Anisotropic chiral Rabi model: which of two sectors lies lower

A doublet (σz = ±1, σ₊ = σ₋† = |↑⟩⟨↓|) couples to untruncated oscillators a and b. In units of a's quantum,
H = a†a + b†b + 0.25σz + (aσ₊ + a†σ₋) + 0.8(b†σ₊ + bσ₋).
E₁ is the lowest energy among the states that H connects to |0,0,↓⟩ (no quanta in a, none in b), and E₂ the same for |0,1,↓⟩. Enclose E₂ − E₁.

Bounds are rounded outwards (lower ones down, upper ones up), and pivots are rounded down. Gaps come from the printed numbers.

First sector. aσ₊ annihilates |0,0,↓⟩, and b†σ₊ and a†σ₋ alternately generate |0,0,↓⟩, |0,1,↑⟩, |1,1,↓⟩, |1,2,↑⟩, |2,2,↓⟩, …. In this chain d(n) = ⟨n|H|n⟩ and β(n) = ⟨n−1|H|n⟩², counting sites from 0.
|j,j,↓⟩: d(2j) = j + j − 0.25 = 2j − 0.25, β(2j) = j.
|j,j+1,↑⟩: d(2j+1) = j + (j+1) + 0.25 = 2j + 1.25, β(2j+1) = 0.64(j+1).
Thus d = −0.25, 1.25, 1.75, 3.25, 3.75, 5.25, 5.75, 7.25, … and β = 0, 0.64, 1, 1.28, 2, 1.92, 3, 2.56, ….

Second sector. aσ₊ annihilates |0,1,↓⟩, and b†σ₊ and a†σ₋ alternately generate |0,1,↓⟩, |0,2,↑⟩, |1,2,↓⟩, |1,3,↑⟩, |2,3,↓⟩, ….
|j,j+1,↓⟩: d(2j) = j + (j+1) − 0.25 = 2j + 0.75, β(2j) = j.
|j,j+2,↑⟩: d(2j+1) = j + (j+2) + 0.25 = 2j + 2.25, β(2j+1) = 0.64(j+2).
Thus d = 0.75, 2.25, 2.75, 4.25, 4.75, 6.25, 6.75, 8.25, … and β = 0, 1.28, 1, 1.92, 2, 2.56, 3, 3.2, ….

In the first sector, ψ = (50, −27, 13, −4) has Σψ² = 3414 and Σdψ² = −625 + 911.25 + 295.75 + 52 = 634, and the links subtract 2(1350√0.64 + 351√1 + 52√1.28) ≥ 2979.6, so ⟨H⟩ ≤ (634 − 2979.6)/3414 ≤ −0.687. For any weight q > 0, a link can lower the energy by at most qψ(n)² + (β/q)ψ(n−1)², by a completed square. So H ≥ diag R, with R(n) = d(n) − q(n) − β(n+1)/q(n+1) and q(0) = 0. In the second sector, q(2j) = j and q(2j+1) = j+2 give
R(2j) = 2j + 0.75 − j − 0.64 = j + 0.11,
R(2j+1) = 2j + 2.25 − (j+2) − 1 = j − 0.75.
Beyond site 3, R(n) ≥ R(5) = 1.25 ≥ x = 0.021, so there the pivots of H − x, eliminated inwards by p(n) = d(n) − x − β(n+1)/p(n+1), are at least q(n). From q(4) = 2, rounding down:
p(3): 4.229 − 2/2 → 3.229
p(2): 2.729 − 1.92/3.229 → 2.134
p(1): 2.229 − 1/2.134 → 1.76
p(0): 0.729 − 1.28/1.76 → 0.001
All are positive, so E₂ ≥ 0.021 > −0.687 ≥ E₁.

Conversely, for E₂, ψ = (20, −13, 6, −2) has Σψ² = 609 and Σdψ² = 300 + 380.25 + 99 + 17 = 796.25, and the links subtract 2(260√1.28 + 78√1 + 12√1.92) ≥ 777.56, so ⟨H⟩ ≤ (796.25 − 777.56)/609 ≤ 0.031. For E₁, q(2j) = 1.6j and q(2j+1) = 1.6(j+1) give
R(2j) = 2j − 0.25 − 1.6j − 0.4 = 0.4j − 0.65,
R(2j+1) = 2j + 1.25 − 1.6(j+1) − 0.625 = 0.4j − 0.975.
Beyond site 3, R(n) ≥ R(5) = −0.175 ≥ x = −0.692, and from q(4) = 3.2:
p(3): 3.942 − 2/3.2 → 3.317
p(2): 2.442 − 1.28/3.317 → 2.056
p(1): 1.942 − 1/2.056 → 1.455
p(0): 0.442 − 0.64/1.455 → 0.002
Hence 0.708 ≤ E₂ − E₁ ≤ 0.031 + 0.692 = 0.723.

With more digits, and the two gaps' sum relative to the splitting of about 0.717:
last site kept | E₁ | E₂ | both gaps/splitting | decided | time
1 | [−0.73, −0.59] | [−0.16, 0.15] | 0.63 | yes | 5 ms
2 | [−0.692, −0.673] | [0.019, 0.051] | 0.071 | yes | 6 ms
3 | [−0.6904, −0.6872] | [0.0222, 0.0302] | 0.016 | yes | 6 ms
4 | [−0.68957, −0.68932] | [0.02695, 0.02746] | 0.0011 | yes | 7 ms
5 | [−0.689537, −0.689511] | [0.027089, 0.027155] | 1.3e-4 | yes | 5 ms
So 0.716600 ≤ E₂ − E₁ ≤ 0.716692 from the last row, against 1 without the coupling. The last row's upper states have ⟨a†a⟩ ≈ 0.0579, ⟨b†b⟩ ≈ 0.282 and ⟨σz⟩ ≈ −0.552, against ⟨a†a⟩ ≈ 0.0647, ⟨b†b⟩ ≈ 1.34 and ⟨σz⟩ ≈ −0.442 (uncertified).

With the couplings scaled by λ:
λ | E₂ − E₁
0.25 | [0.974, 0.975]
0.5 | [0.905, 0.906]
0.75 | [0.813, 0.814]
1 | [0.716, 0.717]
1.25 | [0.626, 0.627]
1.5 | [0.546, 0.547]
2 | [0.420, 0.421]